Lattice gas on the strained kagome lattice, with V₁, V₂, V₃, V₄′, ε_A and ε_B

The infinite strained kagome lattice has sites (1,−1), (1,1) of type A and (2,0) of type B, repeated with periods (4,0) and (2,2), with metric R² = x² + 4y². Each site has an occupation n = 0 or 1, and H = Σ V nᵢnⱼ, counting each pair once, with couplings labelled by symmetry class. A particle also costs ε_A on type A and ε_B on type B.

class | R² | example | pairs per site
1 | 4 | (−1,1) to (1,1), A–A | 2/3
2 | 5 | (1,1) to (2,0), A–B | 4/3
3 | 13 | (1,1) to (−2,0), A–B | 4/3
4′ | 16 | (−3,1) to (1,1), A–A, a site at its midpoint | 2/3

Bound the least energy per site E₀ at each density θ from 0 to 1, for (V₁, V₂, V₃, V₄′, ε_A, ε_B) = (5, 2, 1, 1, 5, 0), (12, 5, 12, 10, 8, 0) and (10, 6, −1, 7, 0, 8).

With spatial averages θ = ⟨n⟩ and P = ⟨nᵢnⱼ⟩, the energy per site is E = (2/3)V₁P₁ + (4/3)V₂P₂ + (4/3)V₃P₃ + (2/3)V₄′P₄′ + (2/3)ε_A θ_A + (1/3)ε_B θ_B. An inequality that holds in every state of a small cluster can be averaged over all the cluster's symmetry images. That makes it a linear constraint on these moments in any configuration, periodic or not. Below, a, b, c, … are the values on a cluster's sites, in order, and brackets give the classes of their pairs. Coexisting domains of two structures attain the chord between their points (θ, E). Kanamori's method proves a chord to be E₀ by writing E minus the chord as a sum of nonnegative terms. Overall θ = (2θ_A + θ_B)/3.

For (5, 2, 1, 1, 5, 0), E = (10/3)θ_A + (10/3)P₁ + (8/3)P₂ + (4/3)P₃ + (2/3)P₄′. A search of periodic cells suggests these structures, with moments (θ_A, θ_B, P₁, P₂, P₃, P₄′):
I: the empty lattice; (0, 0, 0, 0, 0, 0); θ = 0, E = 0
II: vacancies on type A and particles on type B; (0, 1, 0, 0, 0, 0); θ = 1/3, E = 0
III: vacancies only where x ≡ 1, 3 mod 6 (9-site cell); (1/3, 1, 0, 1/3, 1/3, 0); θ = 5/9, E = 22/9
IV: vacancies only where x + y ≡ 0 mod 4 (3-site cell); (1/2, 1, 0, 1/2, 1/2, 1/2); θ = 2/3, E = 4
V: vacancies only where x ≡ 1 mod 6 (9-site cell); (2/3, 1, 1/3, 2/3, 2/3, 1/3); θ = 7/9, E = 56/9
VI: the full lattice; (1, 1, 1, 1, 1, 1); θ = 1, E = 34/3

Chord I–II is exact, as E = (10/3)θ_A + (10/3)P₁ + (8/3)P₂ + (4/3)P₃ + (2/3)P₄′ ≥ 0.
On the pair a (2,0), b (1,1) [types BA; in class 2], L₁ = ⟨(1−a)(1−b)⟩ = 1 − θ_A − θ_B + P₂ ≥ 0.
On the triangle a (2,0), b (−1,1), c (1,1) [types BAA; bc in class 1; ac in 2; ab in 3], the integer N = a+b+c has ⟨N⟩ = 2θ_A + θ_B and ⟨N²⟩ = 2θ_A + θ_B + 2P₁ + 2P₂ + 2P₃, so (N−1)(N−2) ≥ 0 gives L₂ = 1 − 2θ_A − θ_B + P₁ + P₂ + P₃ ≥ 0.
Chord II–III is exact, as E − (11θ − 11/3) = (4/3)L₁ + (4/3)L₂ + (1 − θ_B) + 2P₁ + (2/3)P₄′ ≥ 0.
On (−1,1), (1,1), (3,1) [types AAA; ab, bc in 1; ac in 4′], (a+b+c−1)(a+b+c−2) ≥ 0 gives L₃ = 1 − 3θ_A + 2P₁ + P₄′ ≥ 0.
Chord III–IV is exact, as E − (14θ − 16/3) = (4/3)L₁ + (4/3)L₂ + (2/3)L₃ + 2(1 − θ_B) + (2/3)P₁ ≥ 0.
On (−1,1), (1,1) [types AA; in class 1], L₄ = ⟨(1−a)(1−b)⟩ = 1 − 2θ_A + P₁ ≥ 0.
On (−2,0), (1,1) [types BA; in class 3], L₅ = ⟨(1−a)(1−b)⟩ = 1 − θ_A − θ_B + P₃ ≥ 0.
Chord IV–V is exact, as E − (20θ − 28/3) = (8/3)L₁ + (2/3)L₃ + 2L₄ + (4/3)L₅ + (8/3)(1 − θ_B) ≥ 0.
On (−3,1), (1,1) [types AA; in class 4′], L₆ = ⟨(1−a)(1−b)⟩ = 1 − 2θ_A + P₄′ ≥ 0.
Chord V–VI is exact, as E − (23θ − 35/3) = (8/3)L₁ + (10/3)L₄ + (4/3)L₅ + (2/3)L₆ + (11/3)(1 − θ_B) ≥ 0.

So at chemical potential μ the ground state has θ = 1/3 for 0 < μ < 11, θ = 5/9 for 11 < μ < 14, θ = 2/3 for 14 < μ < 20 and θ = 7/9 for 20 < μ < 23. A linear program at fixed θ also bounds E₀, starting from the range that the one-site moments leave each term alone (Fréchet's inequalities). The table gives its bound at the θ of II, III, IV and V as larger clusters are admitted, and the worst gap there, relative to the 2 by which II beats a random arrangement with the same θ, which has E = 2.

θ | 1/3 | 5/9 | 2/3 | 7/9 | gap
each term alone (Fréchet) | 0 | 7/3 | 11/3 | 56/9 | 17%
plus L on ≤ 3 sites | 0 | 22/9 | 4 | 56/9 | 0

For (12, 5, 12, 10, 8, 0), E = (16/3)θ_A + 8P₁ + (20/3)P₂ + 16P₃ + (20/3)P₄′. The candidates are:
I: θ = 0, E = 0
II: θ = 1/3, E = 0
VII: particles only where x ≡ 0, 1, 2 mod 6 (9-site cell); (1/3, 2/3, 0, 1/3, 0, 0); θ = 4/9, E = 4
III: θ = 5/9, E = 28/3
VIII: vacancies only at (1,1), (3,1), with periods (2,2), (6,−2) (6-site cell); (1/2, 1, 1/4, 1/2, 1/2, 0); θ = 2/3, E = 16
V: θ = 7/9, E = 212/9
VI: θ = 1, E = 128/3

Chord I–II is exact, as E = (16/3)θ_A + 8P₁ + (20/3)P₂ + 16P₃ + (20/3)P₄′ ≥ 0.
Chord II–VII is exact, as E − (36θ − 12) = (20/3)L₂ + (16/3)L₅ + (4/3)P₁ + 4P₃ + (20/3)P₄′ ≥ 0.
On (2,0), (−1,1), (3,1) [types BAA; ac in 2; ab in 3; bc in 4′], (a+b+c−1)(a+b+c−2) ≥ 0 gives L₇ = 1 − 2θ_A − θ_B + P₂ + P₃ + P₄′ ≥ 0.
Chord VII–III is exact, as E − (48θ − 52/3) = (16/3)L₂ + (4/3)L₃ + (28/3)L₅ + (4/3)L₇ + 4P₄′ ≥ 0.
Chord III–VIII is exact, as E − (60θ − 24) = 4L₁ + 4L₃ + (40/3)L₅ + (8/3)L₇ ≥ 0.
Chord VIII–V is exact, as E − (68θ − 88/3) = (20/3)L₁ + 4L₃ + 16L₅ + (8/3)L₆ ≥ 0.
Chord V–VI is exact, as E − (86θ − 130/3) = (20/3)L₁ + 8L₄ + 16L₅ + (20/3)L₆ + 6(1 − θ_B) ≥ 0.
So θ = 1/3 for 0 < μ < 36, θ = 4/9 for 36 < μ < 48, θ = 5/9 for 48 < μ < 60, θ = 2/3 for 60 < μ < 68 and θ = 7/9 for 68 < μ < 86.

For (10, 6, −1, 7, 0, 8), E = (8/3)θ_B + (20/3)P₁ + 8P₂ − (4/3)P₃ + (14/3)P₄′. The candidates are:
I: θ = 0, E = 0
IX: particles only where x ≡ 1 mod 6 (9-site cell); (1/3, 0, 0, 0, 0, 0); θ = 2/9, E = 0
X: particles only where x ≡ 0 mod 3 (9-site cell); (1/3, 1/3, 0, 0, 1/3, 0); θ = 1/3, E = 4/9
XI: vacancies only at (1,−1), (−2,0), (1,1), (3,1), (−1,3), with periods (8,0), (4,4) (12-site cell); (1/2, 3/4, 1/4, 1/4, 1/2, 0); θ = 7/12, E = 5
XII: vacancies only where x ≡ 0 mod 3 (9-site cell); (2/3, 2/3, 1/3, 1/3, 2/3, 1/3); θ = 2/3, E = 22/3
V: θ = 7/9, E = 98/9
VI: θ = 1, E = 62/3

On the sites of L₇, (b+c−a)(b+c−a−1) ≥ 0 gives L₈ = θ_B − P₂ − P₃ + P₄′ ≥ 0.
Chord I–IX is exact, as E = (4/3)L₈ + (4/3)θ_B + (20/3)P₁ + (28/3)P₂ + (10/3)P₄′ ≥ 0.
Chord IX–X is exact, as E − (4θ − 8/9) = (8/9)L₃ + (4/3)L₈ + (44/9)P₁ + (28/3)P₂ + (22/9)P₄′ ≥ 0.
On the sites of L₅, L₉ = ⟨b(1−a)⟩ = θ_A − P₃ ≥ 0.
On (−1,1), (1,1), (0,2) [types AAB; ab in 1; ac, bc in 2], (a+b+c−1)(a+b+c−2) ≥ 0 gives L₁₀ = 1 − 2θ_A − θ_B + P₁ + 2P₂ ≥ 0.
Chord X–XI is exact, as E − ((164/9)θ − 152/27) = (28/27)L₃ + (32/27)L₈ + (4/27)L₉ + (124/27)L₁₀ + (22/9)P₄′ ≥ 0.
Chord XI–XII is exact, as E − (28θ − 34/3) = (16/3)L₁ + (8/3)L₃ + 2L₆ + (4/3)L₉ + (4/3)L₁₀ ≥ 0.
Chord XII–V is exact, as E − (32θ − 14) = 8L₁ + (8/3)L₃ + (4/3)L₄ + 2L₆ + (4/3)L₉ ≥ 0.
Chord V–VI is exact, as E − (44θ − 70/3) = 8L₁ + (20/3)L₄ + (14/3)L₆ + (4/3)L₉ + 4(1 − θ_B) ≥ 0.
So θ = 2/9 for 0 < μ < 4, θ = 1/3 for 4 < μ < 164/9, θ = 7/12 for 164/9 < μ < 28, θ = 2/3 for 28 < μ < 32 and θ = 7/9 for 32 < μ < 44. At θ = 7/12 the linear program's bound, with Fréchet's inequalities always kept, drops from 5 to 9/2 without L₃ and 29/6 without L₁₀. No other single L matters there.

The searches whose results were kept took 0.01 s, with candidate clusters and inequalities already listed.